Ground-state conditions on ⟨XX + YY⟩ for the spin-1/2 XXZ model in a field on the square-hexagon-dodecagon lattice, J = (1, 0.8, 0.5), Δ = 0.5, h = 1.5

Spins 1/2 with Pauli matrices X, Y, Z sit on the infinite square-hexagon-dodecagon lattice (4.6.12). Its 2D cell has twelve sites (A1 to A12), and A10(−1,1) is A10 shifted by (−1,1) cells. Each cell's 18 bonds form three symmetry classes:
class 1, J₁ = 1: A1–A4, A2–A3, A5–A6, A7–A9, A8–A11, A10–A12 (making dimers)
class 2, J₂ = 0.8: A1–A2, A3–A4, A5–A11, A6–A8, A7–A10, A9–A12 (making dimers)
class 3, J₃ = 0.5: A1–A5, A2–A10(−1,1), A3–A8(0,1), A4–A9, A6–A7, A11–A12(−1,0) (making dimers)
H = Σ J (XᵢXⱼ + YᵢYⱼ + Δ ZᵢZⱼ) − h Σ Zᵢ counts each bond once, with Δ = 0.5 and h = 1.5. Bound t₁, the mean of ⟨XX + YY⟩ over the class-1 bonds, from both sides, for every periodic state that has the least energy per site, e.

Bounds and ranges are rounded outwards (lower ends down, upper ends up), and a tiny safety margin can shift even round values. Widths and percentages come from the printed numbers.

Let t₁, t₂, t₃ be the means of ⟨XX + YY⟩ over each class, z₁, z₂, z₃ those of ⟨ZZ⟩ over each class and m that of ⟨Z⟩ over the sites. Then e = 0.5 t₁ + 0.4 t₂ + 0.25 t₃ + 0.25 z₁ + 0.2 z₂ + 0.125 z₃ − 1.5 m. Averaged over spin rotations about z, a bond has ⟨XX⟩ = ⟨YY⟩ = t/2. A ground state is stationary, ⟨[H, O]⟩ = 0 for any local O. It is also stable, ⟨P†[H, P]⟩ ≥ 0, as no local operator P can lower its energy (Bratteli–Kishimoto–Robinson). Both conditions are linear in the state, so they survive averaging over symmetries.

Call A1 site 0 and its neighbours A4, A2, A5 sites 1 to 3. Then
  [H, X₀]/2i = −1.5 Y₀ + 0.5 Y₀Z₁ + 0.4 Y₀Z₂ + 0.25 Y₀Z₃ − Z₀Y₁ − 0.8 Z₀Y₂ − 0.5 Z₀Y₃
  [H, Y₀]/2i = 1.5 X₀ − 0.5 X₀Z₁ − 0.4 X₀Z₂ − 0.25 X₀Z₃ + Z₀X₁ + 0.8 Z₀X₂ + 0.5 Z₀X₃
For P = aX₀ + ibY₀, stability reads a²(1.5 m − 0.5 z₁ − 0.4 z₂ − 0.25 z₃ − 0.5 t₁ − 0.4 t₂ − 0.25 t₃) + 2ab(−1.5 + 1.15 m) + b²(1.5 m − 0.5 z₁ − 0.4 z₂ − 0.25 z₃ − 0.5 t₁ − 0.4 t₂ − 0.25 t₃) ≥ 0 for all real a and b. In particular a = ±b gives 5.3 m − z₁ − 0.8 z₂ − 0.5 z₃ − t₁ − 0.8 t₂ − 0.5 t₃ − 3 ≥ 0 and 0.7 m − z₁ − 0.8 z₂ − 0.5 z₃ − t₁ − 0.8 t₂ − 0.5 t₃ + 3 ≥ 0.

Any state bounds e from above. These repeat a unit along the given cell vectors, perhaps with commuting or disjoint gates on top, so that interval arithmetic can evaluate them on the infinite lattice.
optimized unit | repeated by | e ≤
twelve unentangled spins | (1,0) (0,1) | −1.4760
twelve spins with 18 commuting gates exp(−iθSᶻSᶻ), one a bond, in local axes | (1,0) (0,1) | −1.6802
one 12-site cluster | (1,0) (0,1) | −1.7229
one 12-site cluster joined by two 4-site gates | (1,0) (0,1) | −1.7358

The matrix ⟨P†Q⟩ over any list of operators is positive semidefinite in every state. A ground state averaged over symmetries keeps its energy, so entries can be equated under translations and 12 point operations, and many vanish or coincide by spin symmetries and time reversal. Optimizing over the remaining entries, or moments, is a semidefinite program, whose dual certificate is verified in interval arithmetic. The list is centred on A1, with 1 included, and reach is the sum of an operator's sites' distances from the centre, in bonds. This positivity uses X, Y, Z to reach 3 (48); H's own bond strings to reach 5 (54); other Pauli strings on bonds to reach 3 (54); products of spins two steps apart to reach 2 (72). Stability uses X, Y, Z to reach 3 (48); bond strings to reach 1 (27). The equations come from those short products O of two listed operators whose commutator needs no new moment. Each row minimizes and maximizes t₁, and also e where no trial energy is assumed.
row | constraints | moments | equations | t₁ | width, of the possible 4 | e | seconds for t₁
1 | positivity, and e at most the unentangled state's | 1119 | 0 | −1.910 to −0.277 | 41% | ≥ −1.7978 | 1
2 | positivity, and e at most the best trial state's | 1119 | 0 | −1.505 to −0.871 | 16% | ≥ −1.7978 | 1
3 | positivity and stationarity, with no trial state | 1119 | 47 | −1.658 to 1.646 | 83% | −1.7966 to 2.0751 | 1
4 | row 3, and stability for P on one site | 1119 | 47 | −1.658 to 0.574 | 56% | −1.7966 to −0.9249 | 2
5 | row 3, and stability for sums of one-site operators | 1209 | 57 | −1.592 to 0.078 | 42% | −1.7966 to −0.9274 | 2
6 | row 5, with bond strings in those sums | 1460 | 93 | −1.545 to −0.411 | 28% | −1.7966 to −1.2491 | 4
7 | row 6 without stationarity | 1460 | 0 | −1.620 to −0.294 | 33% | −1.7978 to −1.2383 | 3
8 | row 6, and e at most the best trial state's | 1460 | 93 | −1.416 to −0.955 | 12% | ≥ −1.7966 | 3
9 | row 8 with longer lists | 3540 | 221 | −1.359 to −1.007 | 8.8% | ≥ −1.7755 | 30

Row 9 takes X, Y, Z to reach 5 (111); other Pauli strings on bonds to reach 5 (108); three-spin products to reach 2 (81) for positivity and X, Y, Z to reach 4 (75) for stability. The trial energy alone (row 2) leaves a window of 0.634, stability and stationarity alone (row 6) leave 1.134, and together (row 8) they leave 0.461. With no wavefunction at all, the conditions prove e ≤ −1.2491, which is weaker than even the unentangled state.

The rows' certificates aren't printed. Row 9 gives the best lower bound on e, and a trial state the best upper one. So −1.7755 ≤ e ≤ −1.7358, which is 0.2598 to 0.2995 below the unentangled state's −1.4760. Diagonalizing 12 sites with periods (1,0) (0,1) gives an uncertified −1.7723.
The result is −1.359 ≤ t₁ ≤ −1.007, from row 9. The unentangled state has −0.811, which is ruled out, and the best trial state has −1.173. Row 8 also bounds other symmetry-averaged means:
mean | proved range
t₂ | −1.209 to −0.826
t₃ | −1.049 to −0.495
z₁ | −0.509 to −0.033
XX on A1–A3 (2 steps apart) | 0.336 to 0.498
XX on A1–A6 (2 steps apart) | 0.169 to 0.443
XX on A1–A7 (3 steps apart) | −0.487 to −0.048

At other fields, row 6 needs no trial state to give:
h | t₁ | e | width of e's range, relative to its lower end
0.5 | −1.650 to −0.185 | −1.6362 to −0.8352 | 49%
1 | −1.644 to −0.349 | −1.6877 to −1.0163 | 40%
2 | −1.310 to −0.340 | −1.9741 to −1.5354 | 22%
2.5 | −1.096 to −0.242 | −2.2174 to −1.9573 | 12%
The row for h = 3.5 is left out, as the solver stopped short there.